Charge transfer with four strictly correlated electrons on 7 sites of a simple cubic lattice

A finite lattice model has four electrons, at most one per site. The sites are A (0,0,0), B (1,0,0), C (4,0,0), D (4,1,0), E (4,0,1), F (5,0,1), G (5,1,1). The Coulomb pair energy 120/r is rounded to w = 120, 85, 69, 40, 38, 30, 29, 28, 24, 23 at squared distances r² = 1, 2, 3, 9, 10, 16, 17, 18, 26, 27. For 0 ≤ x ≤ 0.6 the mean occupations are ρ = A 0.4, B 0.65, C 0.25 + x, D 0.4, E 0.4 + x, F 0.9 − x, G 1 − x. A plan is a mixture of configurations (lists of occupied sites) with these means, and V(x) is the least mean repulsion of any plan.

The pair energies are
    B  C   D   E   F   G
A 120 30  29  29  24  23
B     40  38  38  29  28
C        120 120  85  69
D             85  69  85
E                120  85
F                    120

Lower bounds. For a potential u on the sites, let c be the least of repulsion minus summed u over the 35 configurations. Averaging over a plan gives V(x) ≥ c + Σ u_i ρ_i(x), a line of slope u_C + u_E − u_F − u_G. Each u below is optimal at the stated x, and a configuration that attains c is in brackets.
1. At x = 0, u = (0, 19, 33, 32, 83, 97, 77) has c = 323 − 179 = 144 (ABEG) and Σuρ = 230.9 − 58x, so V ≥ 374.9 − 58x.
2. At x = 0.6, u = (0, 24, 113, 60, 111, 55, 3) has c = 377 − 248 = 129 (ABCE) and Σuρ = 164.75 + 166x, so V ≥ 293.75 + 166x.
3. Lines 1 and 2 cross at x ≈ 0.36, where u = (0, 24, 74, 53, 72, 63, 43) has c = 328 − 161 = 167 (ABCF) and Σuρ = 183.8 + 40x, so V ≥ 350.8 + 40x.
4. Lines 1 and 3 cross at x ≈ 0.25, where u = (0, 23, 56, 36, 105, 97, 77) has c = 323 − 205 = 118 (ABEG) and Σuρ = 249.65 − 13x, so V ≥ 367.65 − 13x.
5. Lines 2 and 3 cross at x ≈ 0.45, where u = (0, 24, 106, 53, 104, 55, 3) has c = 377 − 234 = 143 (ABCE) and Σuρ = 157.4 + 152x, so V ≥ 300.4 + 152x.
6. Lines 1 and 4 cross at x ≈ 0.16, where u = (0, 23, 38, 36, 87, 97, 77) has c = 323 − 187 = 136 (ABEG) and Σuρ = 237.95 − 49x, so V ≥ 373.95 − 49x.
7. Lines 3 and 4 cross at x ≈ 0.32, where u = (0, 23, 56, 36, 71, 63, 43) has c = 328 − 142 = 186 (ABCF) and Σuρ = 171.45 + 21x, so V ≥ 357.45 + 21x.
8. Lines 1 and 6 cross at x ≈ 0.11, where u = (0, 20, 35, 33, 84, 97, 77) has c = 323 − 181 = 142 (ABEG) and Σuρ = 232.85 − 55x, so V ≥ 374.85 − 55x.

Upper bounds. At both ends, and wherever the highest line changes, a plan attains it:
x = 0: 0.35 BDFG + 0.25 ACFG + 0.25 BEFG + 0.05 ABEG + 0.05 ADEG + 0.05 AEFG costs 0.35·369 + 0.25·351 + 0.25·420 + 0.05·323 + 0.05·336 + 0.05·401 = 374.9.
Lines 1 and 8, x = 0.05/3 = 1/60: 19/60 BDFG + 17/60 BEFG + 4/15 ACFG + 1/15 ADEG + 0.05 ABEG + 1/60 ADEF costs (19/60)·369 + (17/60)·420 + (4/15)·351 + (1/15)·336 + 0.05·323 + (1/60)·356 = 5609/15.
Lines 8 and 6, x = 0.9/6 = 0.15: 0.4 BCFG + 0.2 ADEG + 0.15 ADEF + 0.15 BEFG + 0.05 ABEG + 0.05 BDFG costs 0.4·371 + 0.2·336 + 0.15·356 + 0.15·420 + 0.05·323 + 0.05·369 = 366.6.
Lines 6 and 4, x = 6.3/36 = 0.175: 0.425 BCFG + 0.175 ADEF + 0.175 ADEG + 0.125 BEFG + 0.05 ABEG + 0.05 BDEG costs 0.425·371 + 0.175·356 + 0.175·336 + 0.125·420 + 0.05·323 + 0.05·359 = 365.375.
Lines 4 and 7, x = 10.2/34 = 0.3: 0.3 BCFG + 0.25 ACEG + 0.2 BDEF + 0.1 ADEF + 0.1 BDEG + 0.05 ABEG costs 0.3·371 + 0.25·356 + 0.2·379 + 0.1·356 + 0.1·359 + 0.05·323 = 363.75.
Lines 7 and 3, x = 6.65/19 = 0.35: 0.35 ACEG + 0.3 BDEF + 0.2 BCFG + 0.1 BDEG + 0.05 ABCF costs 0.35·356 + 0.3·379 + 0.2·371 + 0.1·359 + 0.05·328 = 364.8.
Lines 3 and 5, x = 50.4/112 = 0.45: 0.3 BCEG + 0.3 BDEF + 0.25 ACEG + 0.1 ACDF + 0.05 ABCF costs 0.3·380 + 0.3·379 + 0.25·356 + 0.1·357 + 0.05·328 = 368.8.
Lines 5 and 2, x = 6.65/14 = 0.475: 0.325 BCEG + 0.275 BDEF + 0.2 ACEG + 0.125 ACDF + 0.05 ABCE + 0.025 ACEF costs 0.325·380 + 0.275·379 + 0.2·356 + 0.125·357 + 0.05·377 + 0.025·408 = 372.6.
x = 0.6: 0.4 BCEG + 0.25 ACDE + 0.15 BDEF + 0.1 ACEF + 0.05 ABCE + 0.05 BCEF costs 0.4·380 + 0.25·413 + 0.15·379 + 0.1·408 + 0.05·377 + 0.05·432 = 393.35.
Mixing neighbouring plans attains it in between, so V is exact throughout. Its greatest sag below its end-to-end chord is 20.86, and relative to that the largest gap was 55% with 2 lines, 18% with 3, 2.9% with 4 to 6 and 1.3% with 7.

At a kink two potentials are optimal, so their difference stops a combination of counts n from fluctuating:
x | slope | in every optimal plan
1/60 | −58 → −55 | 2n(C) + n(BDE) = 2
0.15 | −55 → −49 | n(AFG) = 2
0.175 | −49 → −13 | n(CE) = 1
0.3 | −13 → 21 | n(EFG) = 2
0.35 | 21 → 40 | 18n(C) + 17n(D) + n(BE) = 19, and also n(CD) = 1
0.45 | 40 → 152 | 4n(CE) − n(F) − 5n(G) = 3, and also n(FG) = 1
0.475 | 152 → 166 | n(CDE) = 2
For any bias b between 40 and 152, V(x) − bx is least at x = 0.45.